Bounds from closed walks for the Hubbard model on a chain with four-rings and five sites per cell at n = 1

Spin-½ electrons move on an infinite one-dimensional lattice with sites A, B, C, D and E in each cell. Each cell's bonds, with the far end's cell offset in brackets, are of four types:
  α: A–C, with t = 1
  β: A–D, D–A(1), with t = 1
  γ: C–E, B–C(1), with t = 1
  δ: B–D, D–E, with t = 2
Coordination numbers are 3 for A and C, 2 for B and E, and 4 for D.

  H = −Σ_bonds t T_ij + Σ_sites U d_i,

with T_ij = Σ_σ (c†_iσ c_jσ + h.c.), n_i = n_i↑ + n_i↓ and d_i = n_i↑ n_i↓. Here U = 2. There is n = 1 electron per site, and e is the ground-state energy per site. What do closed walks prove about e and ⟨d⟩?

Bounds are rounded outwards (lower ones down, upper ones up). Gaps come from the printed bounds, as does the percentage after “at least”, which is rounded down.

The Langer–Mattis bound. The lattice is bipartite, with A, B and E on one side and C and D on the other, so averaging over particle–hole conjugation makes every ⟨n_iσ⟩ = ½. Then b_iσ = (2n_i,−σ − 1)c_iσ has {b, b†} = 1 and ⟨{c, b†}⟩ = 0, so c and b obey Pauli's principle as two orbitals would. Since d = (c†b + b†c)/4 + n_σ/2, H is quadratic in them apart from U/4 per site, and a level ε of the hopping matrix gives the block [[ε, 0.25], [0.25, 0]] for each spin. Filling the negative levels gives
  e ≥ 0.5 − avg √(ε² + 0.25),
where avg is the mean over that matrix's spectrum. The Fermi sea in a staggered magnetic field ±Δ has ⟨d_i⟩ = ¼ − m_i², m_i being its staggered shift of ⟨n_i↑⟩. With |U|m² ≥ 2Δm − Δ²/|U|,
  e ≤ 0.5 + Δ²/2 − avg √(ε² + Δ²).

At wave number k the levels solve ε⁵ − (13 + 2 cos k)ε³ + (12 − 12 cos k)ε = 0. Let w count the walks of j steps to each site, weighted by the product of their t. Then Σw², averaged over the start, is M_2j = avg ε^2j.
  From A, by j:
    1: 1 on D(−1), C, D. Σw² = 3.
    2: 3 on B(−1), A, E; 2 on E(−1), B; 1 on A(−1), A(1). Σw² = 37.
    3: 14 on D(−1), D; 9 on C; 3 on C(−1), C(1); 1 on D(−2), D(1). Σw² = 493.
    4: 37 on B(−1), A, E; 31 on E(−1), B; 18 on A(−1), A(1); 5 on B(−2), E(1); 2 on E(−2), B(1); 1 on A(−2), A(2). Σw² = 6737.
    5: 191 on D(−1), D; 111 on C; 54 on C(−1), C(1); 33 on D(−2), D(1); 3 on C(−2), C(2); 1 on D(−3), D(2). Σw² = 93313.
  From B (and likewise E), by j:
    1: 2 on D; 1 on C(1). Σw² = 5.
    2: 5 on B; 4 on E; 3 on A(1); 2 on A; 1 on E(1). Σw² = 55.
    3: 23 on D; 9 on C(1); 6 on C; 5 on D(1); 2 on D(−1). Σw² = 675.
    4: 55 on B; 52 on E; 37 on A(1); 31 on A; 19 on E(1); 10 on B(−1), B(1); 5 on A(2); 4 on E(−1); 2 on A(−1). Σw² = 8665.
    5: 282 on D; 111 on C(1); 100 on D(1); 93 on C; 61 on D(−1); 15 on C(2); 6 on C(−1); 5 on D(2); 2 on D(−2). Σw² = 114505.
  From C, by j:
    1: 1 on B(−1), A, E. Σw² = 3.
    2: 3 on D(−1), C, D. Σw² = 27.
    3: 9 on B(−1), A, E; 6 on E(−1), B; 3 on A(−1), A(1). Σw² = 333.
    4: 42 on D(−1), D; 27 on C; 9 on C(−1), C(1); 3 on D(−2), D(1). Σw² = 4437.
    5: 111 on B(−1), A, E; 93 on E(−1), B; 54 on A(−1), A(1); 15 on B(−2), E(1); 6 on E(−2), B(1); 3 on A(−2), A(2). Σw² = 60633.
    6: 573 on D(−1), D; 333 on C; 162 on C(−1), C(1); 99 on D(−2), D(1); 9 on C(−2), C(2); 3 on D(−3), D(2). Σw² = 839817.
  From D, by j:
    1: 2 on B, E; 1 on A, A(1). Σw² = 10.
    2: 10 on D; 3 on C, C(1); 1 on D(−1), D(1). Σw² = 120.
    3: 23 on B, E; 14 on A, A(1); 5 on B(−1), E(1); 2 on E(−1), B(1); 1 on A(−1), A(2). Σw² = 1510.
    4: 120 on D; 42 on C, C(1); 29 on D(−1), D(1); 3 on C(−1), C(2); 1 on D(−2), D(2). Σw² = 19630.
    5: 282 on B, E; 191 on A, A(1); 100 on B(−1), E(1); 61 on E(−1), B(1); 33 on A(−1), A(2); 5 on B(−2), E(2); 2 on E(−2), B(2); 1 on A(−2), A(3). Σw² = 261690.
Carried on to j = 6, this gives M_2 = (3 + 2 × 5 + 3 + 10)/5 = 5.2, M_4 = (37 + 2 × 55 + 27 + 120)/5 = 58.8, M_6 = (493 + 2 × 675 + 333 + 1510)/5 = 737.2, M_8 = (6737 + 2 × 8665 + 4437 + 19630)/5 = 9626.8, M_10 = 128929.2 and M_12 = 1758814.8.

In x = ε², the square root has negative even derivatives and positive odd ones. So Gauss's quadrature overestimates its mean, and Radau's, with an extra node at x = 0, underestimates it.
  One Gauss node, at M_2: e ≥ 0.5 − √(5.2 + 0.25) ≥ −1.8346.
  One Radau node, at M_4/M_2 = 147/13 with weight M_2²/M_4 = 338/735, and Δ = 0.6: 0.5 + 0.18 − (397/735) × 0.6 − (338/735)√(147/13 + 0.36) gives e ≤ −1.2148.
More nodes are zeros of the orthogonal polynomials P_(j+1) = εP_j − a_j P_(j−1), with a_j = 5.2, 397/65, 11750/5161, 79612/18659, 320776/71957, ≈3.6623. Numbers marked ≈ are rounded from exact fractions, which the later steps use. Each sum is of weight × square root, and its bound is certified from unrounded values.
  Gauss, to M_6: 397x² − 5393x + 4700 = 0 at 0.93599 and 12.64839; 0.63594 × 1.08903 + 0.36406 × 3.59143 ≈ 2.00005, so e ≥ −1.5001.
  Radau, to M_8, Δ = 0.54: 47x² − 839x + 2824 = 0 at 4.50060 and 13.35046; 0.43371 × 0.54000 + 0.26670 × 2.18911 + 0.29959 × 3.69352 ≈ 1.92458, so e ≤ −1.2787.
  Gauss, to M_10: 1531x³ − 34155x² + 184704x − 80800 = 0 at 0.47897, 7.92331 and 13.90667; 0.55493 × 0.85380 + 0.20979 × 2.85890 + 0.23528 × 3.76254 ≈ 1.95882, so e ≥ −1.4589.
  Radau, to M_12, Δ = 0.49: 3232x³ − 83939x² + 601211x − 881768 = 0 at 1.96491, 9.71671 and 14.28960; 0.34981 × 0.49000 + 0.25377 × 1.48493 + 0.21066 × 3.15544 + 0.18576 × 3.81178 ≈ 1.92104, so e ≤ −1.3009.
Walks of 16 steps give −1.4423 ≤ e ≤ −1.3044, and of 24 steps give −1.4345 ≤ e ≤ −1.3076, and of 32 steps give −1.4330 ≤ e ≤ −1.3082, in <0.1 s. By Radau's rule the lower formula is at most −1.4325.

Anderson's bound instead spreads one cell of H − μN over equivalent terms of an operator h on the sites B0 D0 A1 C1 D1 E1, numbered from 1, and takes its lowest level over all particle numbers. Sites are named by position, so B1 is site B of cell 1. The best weights, at μ = 1, round to
  h = −T_34 − 2(T_23 + T_35)/2 − 2(T_14 + T_46)/2 − 4(T_12 + T_56)/2 + 2 d_3 + 4(d_1 + d_6)/2 + 2 d_4 + 2(d_2 + d_5)/2 − n_3 − 2(n_1 + n_6)/2 − n_4 − (n_2 + n_5)/2.
With 0, 1, 2, … electrons the lowest levels are about 0.00, −3.85, −7.47, −10.00, −12.18, −12.71, −13.218, −12.71, −12.18, −10.00, −7.47, −3.85, 0.00. The proved minimum gives e ≥ [−13.2179 + 1 × 5]/5 ≥ −1.6436.
Below, U varies, and the best bounds' gap is relative to |upper bound|.
U | Langer–Mattis | cluster | upper bound | gap
0.5 | −1.6686 | −1.9024 | −1.6306 | 2.3%
1 | −1.5798 | −1.8107 | −1.5185 | 4.0%
2 | −1.4330 | −1.6436 | −1.3082 | 9.5%
4 | −1.2041 | −1.3662 | −0.9721 | 24%
8 | −0.8941 | −0.9838 | −0.5941 | 50%
The cluster is better in no row. At large U the two formulas tend to −10.4/|U| and −5.2/|U|.

At U = 2, a matrix-product state of bond dimension 100 improves the upper bound to −1.3562, so at least 38% of the gap between the two 32-step bounds lies on the upper side. Thus −1.4330 ≤ e ≤ −1.3562. The lower bound comes from walks of 32 steps, by a separate certificate that is not shown. Since e is concave in U with slope ⟨d⟩, the chord to U = 8 gives ⟨d⟩ ≥ (−0.8941 + 1.3562)/6 ≥ 0.077, and that to U = 0.5 gives ⟨d⟩ ≤ (−1.3562 + 1.6686)/1.5 ≤ 0.209. Uncertified, the 32-step lower bound's slope is 0.133, and the best trial state has 0.171.